Four strictly correlated electrons in a row of three Gaussian dots

On a continuous line, the density ρ is a sum of normalized peaks, with weights 1 for exp(−2x²), 2 for exp(−2(x − 4)²) and 1 for exp(−(x − 7)²). Pairs at distance d repel with w = 1/(d + 1). V is the least mean repulsion of any plan, a joint distribution of the four positions with density ρ.

Bounds on the repulsion are rounded outwards (lower ones down, upper ones up), but the terms of a sum to the nearest. Gaps come from the printed numbers.

Let N(x) be the mean number to the left of x. For falling, convex w, Seidl's plan is optimal (Colombo, De Pascale and Di Marino): draw t uniformly from (0, 1), and put the electrons where N(x) = t, t + 1, t + 2 and t + 3. It keeps the count in every interval as steady as whole numbers allow. Here the electrons' territories meet at x = 1.96, 4.00 and 5.31.

To bound its energy, cut t into K equal slices. Since w is convex, a pair's mean repulsion in a slice is at least w at its mean distance (Jensen), and at most the chord of w there, drawn across all distances that the positions' ranges allow (w at the least, if they are unbounded). For K = 5, with the chords from unrounded positions:
t | ranges of the positions | mean positions | repulsion ≥ | ≤
0 to 0.2 | −∞ to −0.42, 1.96 to 3.36, 4.00 to 4.13, 5.31 to 6.40 | −0.700, 3.123, 4.063, 6.027 | 0.2073 + 0.1735 + 0.1294 + 0.5155 + 0.2561 + 0.3374 ≥ 1.619 | 1.813
0.2 to 0.4 | −0.42 to −0.13, 3.36 to 3.58, 4.13 to 4.26, 6.40 to 6.82 | −0.266, 3.478, 4.193, 6.624 | 0.2108 + 0.1832 + 0.1267 + 0.5831 + 0.2412 + 0.2915 ≥ 1.636 | 1.648
0.4 to 0.6 | −0.13 to 0.13, 3.58 to 3.74, 4.26 to 4.42, 6.82 to 7.18 | 0.000, 3.661, 4.339, 7.000 | 0.2145 + 0.1873 + 0.1250 + 0.5959 + 0.2305 + 0.2731 ≥ 1.626 | 1.636
0.6 to 0.8 | 0.13 to 0.42, 3.74 to 3.87, 4.42 to 4.64, 7.18 to 7.60 | 0.266, 3.807, 4.522, 7.376 | 0.2202 + 0.1903 + 0.1233 + 0.5831 + 0.2189 + 0.2595 ≥ 1.595 | 1.606
0.8 to 1 | 0.42 to 1.96, 3.87 to 4.00, 4.64 to 5.31, 7.60 to ∞ | 0.700, 3.937, 4.861, 7.990 | 0.2360 + 0.1938 + 0.1206 + 0.5198 + 0.1979 + 0.2422 ≥ 1.510 | 1.660

Averaging over the slices, with the last upper bound standing for V in gap/V:
K | V ≥ | V ≤ | gap/V | time
1 | 1.58 | 3.81 | 139% | 0.01 s
2 | 1.59 | 1.92 | 21% | 0.02 s
5 | 1.5972 | 1.6726 | 4.7% | 0.04 s
20 | 1.5994 | 1.6091 | 0.61% | 0.1 s
100 | 1.59975 | 1.60078 | 0.064% | 0.6 s
500 | 1.599787 | 1.599910 | 0.0077% | 3 s

The dual certificate is the Kantorovich potential u, whose slope at x is the leftward force from the other electrons when one is at x. With u(−∞) = 0, uncertified and from unrounded positions:
x | ρ | N(x) | the others | u′ | u
−1 | 0.11 | 0.023 | 2.9, 4.0, 5.6 | 0.09 | 0.55
0 | 0.80 | 0.500 | 3.7, 4.3, 7.0 | 0.10 | 0.64
1 | 0.11 | 0.977 | 4.0, 5.1, 8.4 | 0.12 | 0.74
2 | 0.00080 | 1.000 | −2.0, 4.0, 5.3 | 0.12 | 0.88
3 | 0.22 | 1.046 | −0.8, 4.0, 5.8 | 0.27 | 1.07
4 | 1.6 | 2.000 | −2.1, 2.0, 5.3 | 0.06 | 1.39
5 | 0.23 | 2.957 | 0.9, 4.0, 8.2 | −0.22 | 1.12
6 | 0.21 | 3.079 | −0.7, 3.1, 4.0 | −0.20 | 0.90
7 | 0.56 | 3.500 | 0.0, 3.7, 4.3 | −0.14 | 0.73
8 | 0.21 | 3.921 | 0.7, 4.0, 4.9 | −0.11 | 0.60

Moving the peaks, with their shapes fixed (K = 200):
centres | V ≥ | V ≤
0, 2, 3.5 | 2.28459 | 2.28495
0, 3, 5.25 | 1.86148 | 1.86180
0, 6, 10.5 | 1.30184 | 1.30246
0, 8, 14 | 1.13723 | 1.13797